Raising a lower bound with T1 and T2 operators, a few at a time: one C–C σ bond and two unpaired electrons of triplet propiolactone

Triplet propiolactone (C₃H₄O₂, SMILES O=C1CCO1, with its heavy atoms numbered from the left). Bond lengths in Å: C2–C3 1.64. We keep 4 electrons in 4 localized ROHF/6-31G orbitals of the triplet, and freeze the other 34. Filled in the mean field: 1 = σ(C2–C3). Half filled: 2 = p(O1), 3 = sp(C2). Empty: 4 = σ*(C2–C3).

Let a_p and b_p remove an up and a down electron from orbital p, and E_pq = a_p†a_q + b_p†b_q. Then H = Σ h_pq E_pq + ½ Σ (pq|rs) (E_pq E_rs − δ_qr E_ps) is defined by these rounded integrals, with h_pq = h_qp and (pq|rs) = (qp|rs) = (rs|pq). Any others are set to zero. That can drop small repulsion integrals, apart from their mean field, which we add to h. With that and the rounding, this H is only a model of the active space. Energies are in millihartree.
h11 = −2075, h22 = −1615, h33 = −1566, h44 = −1263, h12 = −39, h13 = −28, h14 = −184, h23 = 27, h24 = −3, h34 = −3
(11|11) = 614, (11|22) = 346, (11|33) = 427, (11|44) = 575, (22|22) = 717, (22|33) = 361, (22|44) = 331, (33|33) = 571, (33|44) = 428, (44|44) = 585
(12|12) = 48, (13|13) = 29, (14|14) = 142, (23|23) = 6, (24|24) = 29, (34|34) = 30
(11|12) = −63, (11|13) = −6, (11|14) = 42, (11|23) = 5, (11|24) = 21, (11|34) = 23, (22|12) = 102, (22|13) = −5, (22|14) = 27, (22|23) = 3, (22|24) = −76, (22|34) = −19, (33|13) = 39, (33|14) = 108, (33|23) = −3, (33|24) = −22, (33|34) = −15, (44|12) = −61, (44|13) = −12, (44|14) = 25, (44|23) = 7, (44|24) = 28, (44|34) = 15
(12|13) = 4, (12|14) = 19, (12|23) = −2, (12|24) = −30, (12|34) = −15, (13|14) = 22, (13|23) = −3, (13|24) = −7, (13|34) = 15, (14|23) = −7, (14|24) = −38, (14|34) = −21, (23|24) = 2, (23|34) = −2, (24|34) = 10

E₀ is the lowest energy of this finite-basis H for 4 electrons with total spin 1. ⟨H⟩ is linear in the moments γ_pq = ⟨E_pq⟩ and Γ(pq|rs) = ⟨E_pq E_rs⟩ − δ_qr γ_ps, the spin-free one- and two-electron reduced density matrices (RDMs). As H is real, we can take the state to be real, with γ_pq = γ_qp and Γ(pq|rs) = Γ(rs|pq) = Γ(qp|sr). Minimizing ⟨H⟩ over all values of the moments that meet a chosen set of necessary conditions is a semidefinite program, and gives a lower bound (the variational 2-RDM method, or bootstrap).

Our operators are the excitations E_pq, the triplet excitations M_pq = √6 b_p†a_q, the singlet pairs S_pq = b_q a_p + b_p a_q, the triplet pairs T_pq = √6 a_q a_p, the hole pairs S† and T†, and c_p = √2 a_p and c†. The square roots only clear fractions. Averaging a state over all directions of its spin leaves γ and Γ unchanged, so we always do so, for trial states too. Then γ and Γ determine the averages of our operators' products, through ⟨a_p†a_q⟩ = γ_pq/2, ⟨a_p†b_r†b_s a_q⟩ = [2Γ(pq|rs) + Γ(ps|rq)]/6 and ⟨a_p†a_r†a_s a_q⟩ = [Γ(pq|rs) − Γ(ps|rq)]/6, and the same with a and b exchanged.

The N-representability conditions that we impose are:
- Sum rules, two for the number of electrons and one for the total spin: Σ γ_pp = 4, Σ_r Γ(pq|rr) = 3γ_pq and Σ Γ(pq|qp) = −4.
- The square O†O has ⟨O†O⟩ ≥ 0 for every real combination O of the operators in a chosen basis, so that their moment matrix ⟨A†B⟩ is positive semidefinite. It has a block for each type of operator, and the constant 1 counts as type E. Complete blocks give the P (S, T), Q (S†, T†) and G (E, M) conditions.

For a cubic operator O, the three-body terms cancel in the anticommutator {O†, O} = O†O + OO†, which we take as its square. So ⟨{O†, O}⟩ ≥ 0 is one more condition on the same moments (Erdahl). Cubic operators in the basis get blocks of their own, with entries ⟨{A†, B}⟩. The blocks Ec and Ma hold the products E_pq c_r (spin 1/2) and M_pq a_r (spin 3/2), and if complete they give the T2 condition. Sc and Ta hold S_pq c_r (spin 1/2) and T_pq a_r (spin 3/2), and give T1. Not all are independent, as S_pq c_r + S_qr c_p + S_rp c_q = 0. As in the T2′ condition, block Ec can also take linear operators L′ and L″, through ⟨(O + L′)†(O + L′) + (O + L″)(O + L″)†⟩ ≥ 0.

This H is small enough to diagonalize, so we do that first. To make a trial state, we take the main kets of the exact lowest state, and optimize and round their amplitudes. This trial state, which we don't normalize, gives an upper bound. In its kets, pq creates the singlet pair a_p†b_q† + a_q†b_p†, pp creates a_p†b_p†, and a lone p creates a_p†.
ψ = 500|11 2 3⟩ − 47|44 2 3⟩ − 16|44 1 3⟩ + 14|23 1 4⟩ − 13|22 1 4⟩ + 11|44 1 2⟩ − 10|12 3 4⟩ − 9|22 3 4⟩ + 9|33 2 4⟩ − 5|11 3 4⟩ + 4|14 2 3⟩ + 3|33 1 4⟩
Its energy is U ≈ −4911.209, and its correlation energy, counted from its first ket, is 18.2. The orbitals hold 1.98, 1.00, 1.00 and 0.03 electrons, each rounded separately. By the gap we mean U minus the lower bound, and by a gain or loss a rise or fall of the lower bound. We also use E₀ to judge our progress and decide when to stop.

We start with every linear and quadratic operator in the basis. The bound is then −4913.347.

At each step we look for single operators or small groups that would rule out the current minimizer, and shortlist them, mainly by cheap estimates that use ψ. We try each candidate by solving again, and keep the one that raises the bound most per operator. Those that we show or work through are picked afterwards: the winner, and a sample that favours large gains and violations. Choices are made before rounding, and ties or very near ties are broken arbitrarily. Gains, losses and computed bounds follow from the rounded gaps, so a very small gain or loss shows as zero. Moments, matrix entries, weights and other diagnostics are each rounded from unrounded values, so they can disagree in the last digits, or show as zero when small. Numbers are computed in floating point unless they are called proved. Proved bounds are rounded outwards, and the windows between them come from the printed numbers, as do percentages. By the minimizer we mean the optimal moments, taken near their analytic centre if they aren't unique.

In tables, O combines the new operators, and perhaps some already in the basis, so that its square has a negative average at the minimizer.

Steps 1 to 4, showing only what we keep:
step | gap | add | O | ⟨{O†, O}⟩ | in ψ | gain
1 | 2.138 | S34c1 | S34c1 | −0.022 | 0.0025 | 0.475
2 | 1.663 | S13c4 | S13c4 | −0.019 | 0.0016 | 0.352
3 | 1.311 | S33c1 | S34c1 + 0.7 S33c1 | −0.016 | 0.0066 | 0.129
4 | 1.182 | S44c3 | S34c1 + 0.3 S33c1 + 0.03 S44c3 | −0.0029 | 0.0031 | 0.101

The dual solution is a certificate: it writes ⟨H⟩ as the bound plus nonnegative terms, such as weighted squares. A term's slack is its value in ψ, so the slacks add up to the gap and show where the bound, or ψ, falls short. In a tight certificate, an operator's square can therefore have a large weight only if the operator nearly annihilates ψ. A certificate's split into squares isn't unique, so squares that we quote in different places can come from different splits. If a square averages to −v at the minimizer, forcing it up to zero should raise the bound by about kv²/2, where k is its stiffness. A new operator often gains more than that, since it allows other squares too. One extra solve gives the stiffness of every square: 1/k = gᵀ(∇²Φ)⁻¹g, where g is the gradient of that average with respect to the independent moments, and Φ = −μ Σ log det is the interior-point solver's barrier, summed over the blocks and scalar inequalities, at the central path's point with μ = gap/200.

Step 5. The gap is 1.081. We try 27 candidates, and show 9.
add | lowest eigenvector of the enlarged matrix | eigenvalue −v | eigenvector's square in ψ | k | kv²/2 | gain
E21c1, E21c4 | E21c4 + 0.08 E21c1 | −0.011 | 0.0069 | 1600 | 0.10 | 0.056
S11c2, S12c4, S24c1 | 0.7 S12c4 − 0.5 S24c1 + 0.3 S34c1 − 0.3 S13c4 + … | −0.026 | 0.0053 | 680 | 0.23 | 0.164
S12c4 | 0.8 S12c4 + 0.4 S34c1 − 0.4 S13c4 + 0.2 S33c1 + … | −0.014 | 0.0047 | 1500 | 0.15 | 0.102
S12c4, S24c1, S44c2 | 0.7 S12c4 − 0.5 S24c1 + 0.3 S34c1 − 0.3 S13c4 + … | −0.024 | 0.0069 | 690 | 0.20 | 0.194
S14c2 | 0.7 S14c2 − 0.5 S13c4 + 0.4 S34c1 + 0.3 S33c1 + … | −0.0022 | 0.0024 | 1700 | 0.004 | 0.007
S24c1 | 0.7 S24c1 − 0.5 S34c1 + 0.4 S13c4 − 0.3 S33c1 + … | −0.013 | 0.0040 | 770 | 0.065 | 0.073
S33c4 | 0.8 S13c4 + 0.5 S33c4 − 0.4 S34c1 + 0.1 S33c1 + … | −0.0034 | 0.0016 | 1200 | 0.007 | 0.013
S44c1 | 0.8 S34c1 + 0.4 S33c1 − 0.3 S13c4 + 0.3 S44c1 + … | −0.0011 | 0.0031 | 3700 | 0.002 | 0.007
S44c2 | 0.7 S34c1 − 0.7 S13c4 + 0.2 S33c1 − 0.022 S44c2 + … | −0.0018 | 0.0018 | 44000 | 0.071 | 0.046
We keep S12c4, which takes three electrons from σ(C2–C3), p(O1) and σ*(C2–C3). Since S12c4 takes an electron from the nearly empty σ*(C2–C3), and its adjoint puts an electron into the nearly full σ(C2–C3), both nearly annihilate ψ, and its square averages to only 0.0081 there. The new certificate has S12c4 in the square of S12c4 + S34c1 + 0.29 S33c1 − 0.15 S13c4 + …, with weight 6.1, and its cross terms with S12c4 supply 16 of the coefficient 54 of γ23 in ⟨H⟩.

Step 6. The gap is 0.979. We try 25 candidates, and show 11.
Slack in each block or other part of the certificate, leaving out any that rounds to zero: E 0.18, M 0.44, S 0.08, S† 0.15, Sc 0.13.
Terms with most slack, taking at most one from each block: the square of M14 − 0.16 M24 − 0.11 M11 − 0.11 M44 + … with weight 203 has 0.44; the square of E22 − 0.53 E24 − 0.45 E14 + 0.38 E12 + … with weight 64 has 0.11.
(a) The minimizer has Γ(11|24) = 0.034 (0.022 in ψ; coefficient 42 in ⟨H⟩, counting every term with this moment). For A = S24c1, B = S22c1, C = S44c1 and D = S44c2,
⟨{A†, A}⟩ = 4 − 2γ11 − 2γ22 − 2γ44 + Γ(11|22) + Γ(11|44) + 2Γ(22|44) + 2Γ(24|42) = 0.002
⟨{A†, B}⟩ = −4γ24 + 2Γ(11|24) + 4Γ(22|24) = 0.011, ⟨{B†, B}⟩ = 8 − 4γ11 − 8γ22 + 4Γ(11|22) + 4Γ(22|22) = 0.021
⟨{A†, C}⟩ = −4γ24 + 2Γ(11|24) + 4Γ(24|44) = 0.000, ⟨{B†, C}⟩ = 4Γ(24|24) = −0.012, ⟨{C†, C}⟩ = 8 − 4γ11 − 8γ44 + 4Γ(11|44) + 4Γ(44|44) = 0.008
⟨{A†, D}⟩ = 2γ14 + 2Γ(12|24) − 2Γ(14|44) = 0.146, ⟨{B†, D}⟩ = −4Γ(14|24) = −0.12, ⟨{C†, D}⟩ = −4γ12 + 4Γ(12|44) = −0.03, ⟨{D†, D}⟩ = 8 − 4γ22 − 8γ44 + 4Γ(22|44) + 4Γ(44|44) = 3.98
So O = A − 0.7B − 0.5C − 0.1D has ⟨{O†, O}⟩ = −0.019, against 0.010 in ψ.
Adding S22c1, S24c1, S44c1 and S44c2 would give the enlarged matrix the lowest eigenvalue −0.021, whose eigenvector's square has stiffness 1200, which suggests a gain of 0.26. They gain 0.302.
(b) The minimizer has Γ(11|24) = 0.034 (0.022 in ψ; coefficient 42 in ⟨H⟩) and Γ(22|24) = 0.0045 (0.0022 in ψ; coefficient −152 in ⟨H⟩). For A = S24c1, B = S22c1 and C = S44c2,
⟨{A†, A}⟩ = 4 − 2γ11 − 2γ22 − 2γ44 + Γ(11|22) + Γ(11|44) + 2Γ(22|44) + 2Γ(24|42) = 0.002
⟨{A†, B}⟩ = −4γ24 + 2Γ(11|24) + 4Γ(22|24) = 0.011, ⟨{B†, B}⟩ = 8 − 4γ11 − 8γ22 + 4Γ(11|22) + 4Γ(22|22) = 0.021
⟨{A†, C}⟩ = 2γ14 + 2Γ(12|24) − 2Γ(14|44) = 0.15, ⟨{B†, C}⟩ = −4Γ(14|24) = −0.12, ⟨{C†, C}⟩ = 8 − 4γ22 − 8γ44 + 4Γ(22|44) + 4Γ(44|44) = 3.98
So O = A − 0.5B − 0.05C has ⟨{O†, O}⟩ = −0.015, against 0.0030 in ψ.
Adding S22c1, S24c1 and S44c2 would give eigenvalue −0.019 and stiffness 1200, so we expect 0.22. They gain 0.219, and separately they gain 0.038, 0.003 and 0.070.
Gains from other candidates: E21c1, E21c4 and E24c4 → 0.055; S11c2 → 0.045; S11c2, S22c1, S24c1 and S44c2 → 0.291; S23c1 → 0.032; S24c1 and S44c2 → 0.092; S33c2 → 0.001; S33c4 → 0.038; S44c1 → 0.007; S44c2 → 0.070.
We keep S22c1, S24c1, S44c1 and S44c2.

Step 7. The gap is 0.677. We try 22 candidates, and show 6.
Terms with most slack: the square of M14 − 0.11 M24 − 0.1 M41 − 0.07 M44 + … with weight 214 has 0.26; the square of S14† + 0.75 S23† − 0.74 S22† − 0.23 S33† + … with weight 34 has 0.10.
The minimizer has γ44 = 0.0264 (0.0251 in ψ) and Γ(11|44) = 0.0061 (0.0071 in ψ). For A = S11c4 and B = S44c3,
⟨{A†, A}⟩ = 8 − 8γ11 − 4γ44 + 4Γ(11|11) + 4Γ(11|44) = −0.0014
⟨{A†, B}⟩ = −4Γ(13|14) = 0.08, ⟨{B†, B}⟩ = 8 − 4γ33 − 8γ44 + 4Γ(33|44) + 4Γ(44|44) = 3.99
So O = A − 0.02B has ⟨{O†, O}⟩ = −0.0030, against 0.0017 in ψ.
Adding S11c4 would give eigenvalue −0.0060 and stiffness 4600, so we expect 0.083. It gains 0.066.
Other candidates:
add | eigenvector | −v | in ψ | k | kv²/2 | gain
E12c3, E13c2, E43c2 | 0.7 E13c2 + 0.7 E12c3 + 0.07 E43c2 | −0.0036 | 0.0040 | 7500 | 0.049 | 0.034
S22c4 | 0.8 S22c4 − 0.4 S22c1 + 0.3 S24c1 − 0.2 S12c4 + … | −0.0031 | 0.0025 | 1700 | 0.008 | 0.014
S23c1, S24c3 | 0.9 S23c1 + 0.3 S33c1 − 0.2 S13c4 + 0.2 S34c1 + … | −0.012 | 0.0043 | 750 | 0.054 | 0.128
S23c1, S24c3, S33c2 | 0.8 S23c1 − 0.4 S33c2 − 0.3 S13c4 + 0.3 S34c1 + … | −0.015 | 0.0029 | 890 | 0.10 | 0.168
S33c2 | 0.6 S33c2 + 0.6 S13c4 − 0.5 S34c1 + 0.1 S44c1 + … | −0.0064 | 0.0019 | 540 | 0.011 | 0.022
We keep S11c4, which takes three electrons from σ(C2–C3) and σ*(C2–C3). Since S11c4 takes an electron from the nearly empty σ*(C2–C3), and its adjoint puts an electron into the nearly full σ(C2–C3), both nearly annihilate ψ, and its square averages to only 0.0029 there. The new certificate has S11c4 in the square of S11c4 + 0.85 S24c1 − 0.28 S22c1 + 0.12 S12c4 + …, with weight 15, and its cross terms with S11c4 supply −44 of the coefficient −122 of Γ(12|44) in ⟨H⟩.

Step 8. The gap is 0.611. We try 19 candidates, and show 9.
Slack by part: E 0.11, M 0.22, S 0.03, S† 0.13, Sc 0.12.
(a) For A = E32c4 and B = E31c2,
⟨{A†, A}⟩ = 2γ33 + Γ(22|44) + 2Γ(23|32) − Γ(33|44) = 0.0060
⟨{A†, B}⟩ = Γ(12|24) − Γ(13|34) = 0.100, ⟨{B†, B}⟩ = 2γ33 + Γ(11|22) + 2Γ(13|31) − Γ(22|33) = 1.00
So O = A − 0.1B has ⟨{O†, O}⟩ = −0.0040, against 0.0081 in ψ.
Adding E31c2 and E32c4 would give eigenvalue −0.0039 and stiffness 1600, so we expect 0.012. They gain 0.011, though neither helps alone.
(b) The minimizer has Γ(12|22) = 0.007 (0.001 in ψ; coefficient 204 in ⟨H⟩) and Γ(14|22) = −0.0017 (−0.0036 in ψ; coefficient 54 in ⟨H⟩). For A = S24c1, B = S22c4, C = S22c1 and D = S44c2,
⟨{A†, A}⟩ = 4 − 2γ11 − 2γ22 − 2γ44 + Γ(11|22) + Γ(11|44) + 2Γ(22|44) + 2Γ(24|42) = 0.0071
⟨{A†, B}⟩ = 2γ12 − 2Γ(12|22) + 2Γ(14|42) = −0.0018, ⟨{B†, B}⟩ = 8 − 8γ22 − 4γ44 + 4Γ(22|22) + 4Γ(22|44) = 0.0032
⟨{A†, C}⟩ = −4γ24 + 2Γ(11|24) + 4Γ(22|24) = −0.0011, ⟨{B†, C}⟩ = −4γ14 + 4Γ(14|22) = 0.0021, ⟨{C†, C}⟩ = 8 − 4γ11 − 8γ22 + 4Γ(11|22) + 4Γ(22|22) = 0.013
⟨{A†, D}⟩ = 2γ14 + 2Γ(12|24) − 2Γ(14|44) = 0.140, ⟨{B†, D}⟩ = 4γ24 − 4Γ(22|24) − 4Γ(24|44) = 0.037, ⟨{C†, D}⟩ = −4Γ(14|24) = −0.136, ⟨{D†, D}⟩ = 8 − 4γ22 − 8γ44 + 4Γ(22|44) + 4Γ(44|44) = 3.98
So O = A + 0.9B − 0.6C − 0.06D has ⟨{O†, O}⟩ = −0.0061, against 0.0036 in ψ.
Adding S22c4 would give eigenvalue −0.0046 and stiffness 4800, so we expect 0.051. It gains 0.106.
(c) The minimizer has Γ(13|33) = −0.006 (0.000 in ψ; coefficient 78 in ⟨H⟩). For A = S13c4 and B = S33c4,
⟨{A†, A}⟩ = 4 − 2γ11 − 2γ33 − 2γ44 + 2Γ(11|33) + Γ(11|44) + 2Γ(13|31) + Γ(33|44) = 0.0021
⟨{A†, B}⟩ = −4γ13 + 4Γ(13|33) + 2Γ(13|44) = −0.0074, ⟨{B†, B}⟩ = 8 − 8γ33 − 4γ44 + 4Γ(33|33) + 4Γ(33|44) = 0.012
So O = A + 0.5B has ⟨{O†, O}⟩ = −0.0023, against 0.0013 in ψ.
Adding S33c4 would give eigenvalue −0.0064 and stiffness 4400, so we expect 0.090. It gains 0.103.
Gains from other candidates: E23c1 and E24c3 → 0.012; S11c2 → 0.055; S11c3 → 0.054; S22c3 → 0.069; S24c3 → 0.021; S33c2 → 0.028.
We keep S22c4, which takes three electrons from p(O1) and σ*(C2–C3).

Step 9. The gap is 0.505. We try 22 candidates, and show 6.
Terms with most slack: the square of M14 − 0.09 M41 − 0.07 M24 + 0.05 M22 + … with weight 228 has 0.20; the square of S14† − 0.54 S22† + 0.33 S23† + 0.14 S13† + … with weight 86 has 0.06.
For A = E32c4 and B = E31c2,
⟨{A†, A}⟩ = 2γ33 + Γ(22|44) + 2Γ(23|32) − Γ(33|44) = 0.0077
⟨{A†, B}⟩ = Γ(12|24) − Γ(13|34) = 0.098, ⟨{B†, B}⟩ = 2γ33 + Γ(11|22) + 2Γ(13|31) − Γ(22|33) = 1.00
So O = A − 0.1B has ⟨{O†, O}⟩ = −0.0019, against 0.0081 in ψ.
Adding E31c2 and E32c4 would give eigenvalue −0.0018 and stiffness 1400, so we expect 0.002. They gain 0.002, though neither helps alone.
Other candidates:
add | eigenvector | −v | in ψ | k | kv²/2 | gain
E32c1, E34c2 | E32c1 − 0.1 E34c2 | −0.00043 | 0.0083 | 1300 | <0.001 | 0.000
S12c3 | 0.6 S22c4 + 0.4 S24c1 + 0.4 S11c4 − 0.04 S12c3 + … | −0.0012 | 0.00033 | 22000 | 0.016 | 0.035
S33c4 | 0.6 S13c4 + 0.6 S33c4 + 0.4 S11c4 − 0.3 S34c1 + … | −0.0080 | 0.00045 | 2600 | 0.083 | 0.096
S22c3 | 0.6 S22c3 − 0.5 S22c1 + 0.4 S24c1 − 0.3 S12c4 + … | −0.0087 | 0.0019 | 1800 | 0.068 | 0.096
S24c3 | 0.5 S11c4 − 0.5 S33c1 + 0.4 S34c1 − 0.03 S24c3 + … | −0.00037 | 0.00048 | 17000 | 0.001 | 0.002
We keep S33c4, which takes three electrons from sp(C2) and σ*(C2–C3). The new certificate has S33c4 in the square of S24c1 + 0.98 S13c4 − 0.83 S34c1 + 0.56 S33c4 + …, with weight 8.4, and its cross terms with S33c4 supply 53 of the coefficient 78 of Γ(13|33) in ⟨H⟩.

Step 10. The gap is 0.409. We try 19 candidates, and show 8.
For A = S33c1, B = S33c4, C = S34c2 and D = S44c3,
⟨{A†, A}⟩ = 8 − 4γ11 − 8γ33 + 4Γ(11|33) + 4Γ(33|33) = 0.0045
⟨{A†, B}⟩ = −4γ14 + 4Γ(14|33) = −0.0030, ⟨{B†, B}⟩ = 8 − 8γ33 − 4γ44 + 4Γ(33|33) + 4Γ(33|44) = 0.008
⟨{A†, C}⟩ = 2Γ(12|34) = 0.058, ⟨{B†, C}⟩ = 2γ23 − 2Γ(23|33) + 2Γ(24|43) = 0.000, ⟨{C†, C}⟩ = 4 − 2γ22 − 2γ33 − 2γ44 + Γ(22|33) + Γ(22|44) + 2Γ(33|44) + 2Γ(34|43) = 1.00
⟨{A†, D}⟩ = −4Γ(14|34) = −0.096, ⟨{B†, D}⟩ = 4γ34 − 4Γ(33|34) − 4Γ(34|44) = −0.01, ⟨{C†, D}⟩ = 2γ24 + 2Γ(23|34) − 2Γ(24|44) = 0.00, ⟨{D†, D}⟩ = 8 − 4γ33 − 8γ44 + 4Γ(33|44) + 4Γ(44|44) = 3.98
So O = A + 0.3B − 0.06C + 0.02D has ⟨{O†, O}⟩ = −0.0023, against 0.00046 in ψ.
Adding S34c2 would give eigenvalue −0.0030 and stiffness 6600, so we expect 0.030. It gains 0.027.
Other candidates:
add | eigenvector | −v | in ψ | k | kv²/2 | gain
E31c2, E32c4 | E32c4 − 0.09 E31c2 | −0.0025 | 0.0078 | 1500 | 0.005 | 0.004
S22c3 | 0.6 S22c3 − 0.5 S12c4 + 0.4 S24c1 − 0.2 S22c1 + … | −0.0065 | 0.0020 | 1100 | 0.023 | 0.044
S23c1 | 0.7 S23c1 + 0.4 S34c1 + 0.4 S22c1 − 0.3 S13c4 + … | −0.0049 | 0.0047 | 1300 | 0.016 | 0.042
S23c1, S33c2, S34c2 | 0.7 S23c1 − 0.4 S33c2 + 0.3 S33c1 + 0.3 S34c1 + … | −0.014 | 0.0026 | 910 | 0.089 | 0.151
S23c1, S34c2 | 0.8 S23c1 + 0.4 S33c1 + 0.2 S34c1 − 0.2 S13c4 + … | −0.012 | 0.0038 | 680 | 0.049 | 0.106
S24c3 | 0.9 S33c1 + 0.3 S33c4 − 0.3 S22c1 + 0.06 S24c3 + … | −0.0027 | 0.00064 | 6900 | 0.025 | 0.028
S33c2 | 0.7 S33c2 − 0.5 S34c1 + 0.5 S13c4 − 0.1 S33c1 + … | −0.0087 | 0.0016 | 780 | 0.030 | 0.034
We keep S23c1 and S34c2.

Step 11. The gap is 0.303. We try 11 candidates, and show 5.
Slack by part: E 0.018, M 0.131, S 0.007, S† 0.032, Sc 0.115.
Terms with most slack: the square of M14 − 0.09 M41 − 0.07 M24 − 0.06 M44 + … with weight 223 has 0.13; the square of S13c4 − 0.56 S34c1 − 0.4 S23c1 − 0.38 S33c1 + … with weight 15 has 0.05.
add | eigenvector | −v | in ψ | k | kv²/2 | gain
S11c2, S11c3, S22c3 | 0.6 S12c4 − 0.5 S22c3 − 0.5 S24c1 − 0.3 S44c1 + … | −0.0087 | 0.0011 | 1200 | 0.045 | 0.119
S13c2 | 0.5 S22c4 − 0.5 S13c4 − 0.4 S22c1 + 0.04 S13c2 + … | −0.0010 | 0.00065 | 38000 | 0.019 | 0.028
S22c3 | 0.6 S22c3 − 0.5 S12c4 + 0.4 S24c1 − 0.2 S22c1 + … | −0.0055 | 0.0017 | 1500 | 0.023 | 0.054
S24c3 | 0.5 S13c4 − 0.4 S11c4 − 0.4 S22c4 + 0.3 S24c3 + … | −0.0014 | 0.00077 | 8900 | 0.009 | 0.014
S33c2 | 0.6 S33c2 − 0.6 S34c1 + 0.5 S13c4 − 0.1 S33c1 + … | −0.0072 | 0.0014 | 1100 | 0.029 | 0.045
We keep S22c3, which takes three electrons from p(O1) and sp(C2).

Step 12. The gap is 0.249. We try 11 candidates, and show 7.
add | eigenvector | −v | in ψ | k | kv²/2 | gain
S11c2, S11c3 | 0.7 S44c1 − 0.4 S12c4 + 0.4 S24c1 − 0.3 S34c1 + … | −0.0025 | 0.00025 | 5300 | 0.017 | 0.065
S11c3 | 0.5 S34c1 − 0.4 S13c4 − 0.4 S23c1 − 0.024 S11c3 + … | −0.0013 | 0.00046 | 14000 | 0.012 | 0.015
S12c3 | 0.6 S22c4 − 0.5 S13c4 − 0.4 S22c1 − 0.04 S12c3 + … | −0.0011 | 0.00092 | 46000 | 0.028 | 0.027
S12c3, S23c4 | 0.6 S23c4 − 0.5 S22c3 + 0.4 S13c4 + 0.3 S11c4 + … | −0.0021 | 0.00074 | 12000 | 0.026 | 0.045
S13c2 | 0.6 S22c4 − 0.5 S13c4 − 0.4 S22c1 + 0.04 S13c2 + … | −0.0011 | 0.00084 | 49000 | 0.030 | 0.027
S23c4 | 0.6 S11c4 + 0.5 S22c4 + 0.4 S44c1 + 0.3 S23c4 + … | −0.00087 | 0.00036 | 14000 | 0.005 | 0.013
S24c3 | 0.6 S11c4 + 0.4 S22c4 + 0.4 S44c1 − 0.3 S24c3 + … | −0.00079 | 0.00029 | 18000 | 0.006 | 0.013
We keep S11c2 and S11c3.

Step 13. The gap is 0.184. We try 7 candidates.
Slack by part: E 0.007, M 0.096, S 0.002, S† 0.013, Sc 0.066.
Terms with most slack: the square of M14 − 0.09 M41 + 0.05 M22 + 0.03 M42 + … with weight 231 has 0.096; the square of S13c4 − 0.61 S23c1 − 0.52 S24c1 − 0.47 S12c4 + … with weight 17 has 0.038.
add | eigenvector | −v | in ψ | k | kv²/2 | gain
S12c3 | 0.6 S22c4 − 0.4 S33c4 − 0.3 S13c4 − 0.05 S12c3 + … | −0.0011 | 0.00041 | 49000 | 0.030 | 0.029
S12c3, S23c4 | 0.6 S23c4 + 0.4 S11c4 − 0.4 S22c3 + 0.3 S13c4 + … | −0.0017 | 0.00056 | 6800 | 0.010 | 0.036
S13c2 | 0.6 S22c4 − 0.4 S33c4 − 0.3 S13c4 + 0.05 S13c2 + … | −0.0011 | 0.00037 | 54000 | 0.033 | 0.029
S13c2, S23c4 | 0.6 S23c4 + 0.5 S11c4 − 0.4 S22c3 + 0.3 S13c4 + … | −0.0017 | 0.00051 | 6400 | 0.009 | 0.036
S23c4 | 0.7 S11c4 + 0.5 S22c4 + 0.4 S23c4 − 0.2 S33c4 + … | −0.0011 | 0.00009 | 6200 | 0.004 | 0.006
S24c3 | 0.7 S11c4 + 0.5 S22c4 − 0.4 S34c2 − 0.3 S24c3 + … | −0.0010 | 0.00005 | 8800 | 0.004 | 0.006
S33c2 | 0.4 S33c2 − 0.4 S34c1 + 0.4 S33c4 − 0.4 S23c1 + … | −0.00024 | 0.00053 | 29000 | 0.001 | 0.005
We keep S12c3, which takes three electrons from σ(C2–C3), p(O1) and sp(C2). To see why S22c4 and S12c3 go together, note that S22c4|22 1 4⟩ = −2 S12c3|11 2 3⟩. These kets have amplitudes −13 and 500 in ψ, so they cancel in S22c4 − 0.052 S12c3. Its square averages to 0.0017 in ψ, against 0.0045 for S22c4 alone.

Step 14. The gap is 0.155. We try 3 candidates.
add | eigenvector | −v | in ψ | k | kv²/2 | gain
S23c4 | 0.7 S23c4 − 0.4 S22c3 + 0.4 S13c4 + 0.3 S22c1 + … | −0.0013 | 0.00055 | 7200 | 0.006 | 0.007
S24c3 | 0.5 S24c3 + 0.5 S34c2 + 0.4 S22c3 − 0.3 S13c4 + … | −0.00095 | 0.00046 | 12000 | 0.005 | 0.007
S33c2 | 0.5 S33c2 + 0.5 S33c4 − 0.4 S34c1 + 0.4 S22c1 + … | −0.00018 | 0.00022 | 35000 | 0.001 | 0.002
We keep S23c4, which takes three electrons from p(O1), sp(C2) and σ*(C2–C3).

Step 15. The gap is 0.148. We try 1 candidate.
Gains from some candidates: S33c2 → 0.002.
We keep S33c2, which takes three electrons from p(O1) and sp(C2). The new certificate has S33c2 in the square of S13c4 + 0.72 S12c4 − 0.58 S11c4 + 0.29 S33c2 + …, with weight 26.

At step 15 we also tried adding many operators at once and pruning them, but got no better small group. With 20 operators added, the bound is −4911.355 and the gap is 0.146. We stop here, because we find no single operator or small group that rules out the minimizer. Adding many operators at once and pruning them gives no useful small group either.

To judge what completing one block would gain, we can add up kv²/2 over the negative eigenvectors that it would have at the last minimizer:
block | lowest eigenvalue | Σ kv²/2 | gain
Ec | −0.0032 | 0.17 | 0.125
Ma | 0.0024 | 0 | 0.000
Sc | 0 | 0 | 0.000
Ta | 0.0046 | 0 | 0.000
Completing every cubic block would leave a gap of 0.021.

To see which of the first 14 choices still matter, we take each out of the final basis in turn:
operators | gain when added | loss if removed now
S34c1 | 0.475 | 0.255
S13c4 | 0.352 | 0.260
S33c1 | 0.129 | 0.002
S44c3 | 0.101 | 0.076
S12c4 | 0.102 | 0.054
S22c1, S24c1, S44c1, S44c2 | 0.302 | 0.222
S11c4 | 0.066 | 0.079
S22c4 | 0.106 | 0.032
S33c4 | 0.096 | 0.023
S23c1, S34c2 | 0.106 | 0.023
S22c3 | 0.054 | 0.003
S11c2, S11c3 | 0.065 | 0.052
S12c3 | 0.029 | 0.029
S23c4 | 0.007 | 0.007

Call an orbital full if it holds over 1.5 electrons in ψ, empty if under 0.5, and otherwise half-full. This is what the bound loses when a whole class of operators is taken out of the basis, leaving aside the constant and any linear operators:
block | takes electrons from | puts them into | operators | loss
Sc | full, full, half-full | – | 2 | 0.052
Sc | empty, full, full | – | 1 | 0.079
Sc | full, half-full, half-full | – | 4 | 0.141
Sc | empty, full, half-full | – | 4 | 1.193
Sc | half-full, half-full, half-full | – | 2 | 0.029
Sc | empty, half-full, half-full | – | 4 | 0.158
Sc | empty, empty, full | – | 1 | 0.032
Sc | empty, empty, half-full | – | 2 | 0.123

A cheaper search takes the candidate with the highest score per operator at each step, without trying the others. Let −v be the lowest eigenvalue that the candidate's block would have at the minimizer, and s the average in ψ of that eigenvector's square. To offset the factors √6, we divide the violations in blocks Ma and Ta by 1.5 before comparing them. From the same start, each score picks up to 14 operators, and stops sooner if it finds no candidate that fits. These are its picks, and the gap after each:
By the violation v: S13c4 → 1.704; S34c1 → 1.311; S33c1 → 1.182; S12c4 → 1.090; S44c2 → 1.016; S33c4 → 0.985; S33c2 → 0.936; S23c1 and S34c2 → 0.790; S24c1 → 0.721; S11c2 → 0.637; S44c3 → 0.481; S11c4 → 0.353; S22c1 → 0.292.
By the relative violation v/(v + s): S13c4 → 1.704; S14c3 → 1.311; S33c4 → 1.222; S33c2 → 1.203; S14c2 → 1.192; S22c1 → 1.159; S11c4 → 1.120; S44c3 → 1.052; S33c1 → 0.919; S24c1 → 0.712; S24c3 → 0.655; S23c1 → 0.510; S44c1 → 0.487; S44c2 → 0.325.
By their product v²/(v + s): S13c4 → 1.704; S34c1 → 1.311; S33c1 → 1.182; S12c4 → 1.090; S44c2 → 1.016; S33c4 → 0.985; S33c2 → 0.936; S11c4 → 0.835; S44c3 → 0.690; S23c1 and S24c3 → 0.551; S11c2 and S24c1 → 0.365; S22c1 → 0.294.
By the estimate kv²/2, capped at gap × v/(v + s): S13c4 → 1.704; S34c1 → 1.311; S33c1 → 1.182; S12c4 → 1.090; S44c2 → 1.016; S11c3 → 0.921; S11c2 → 0.877; S44c3 → 0.816; S14c2 → 0.755; S23c1 and S24c3 → 0.557; S44c1 → 0.482; S11c4 → 0.345; S33c4 → 0.285.
The search above left 0.303 after 14 operators.

The sum-of-squares certificate for the conditions that we chose, rounded to rational numbers and verified in exact arithmetic, proves E₀ ≥ −4911.355. These are some of its main squares:
weight | operator | slack
232 | M14 − 0.09 M41 + 0.05 M22 + 0.03 M42 + … | 0.088
67 | S24c1 + 0.71 S12c4 + 0.38 S11c4 + 0.31 S22c4 + … | 0.003
54 | S44c1 − 0.19 S12c4 − 0.16 S13c4 − 0.11 S33c4 + … | 0.012
46 | S11c4 − 0.41 S34c1 − 0.3 S13c4 − 0.26 S12c4 + … | 0.004
38 | S13c4 − 0.41 S23c1 + 0.26 S34c1 + 0.26 S33c4 + … | 0.009
19 | S12c4 − 0.27 S22c3 + 0.23 S22c1 + 0.22 S23c4 + … | 0.005
Note that M14|44 2 3⟩ = −M41|11 2 3⟩. These kets have amplitudes −47 and 500 in ψ, so they cancel in M14 − 0.094 M41. Its square averages to 0.014 in ψ, against 0.066 for M14 alone.

With the trial state, we have proved −4911.355 ≤ E₀ ≤ −4911.208, a window of 0.147, or 0.81% of ψ's correlation energy. Our earlier diagonalization gave E₀ ≈ −4911.230, so the lower bound is off by 0.125 and the upper by 0.022.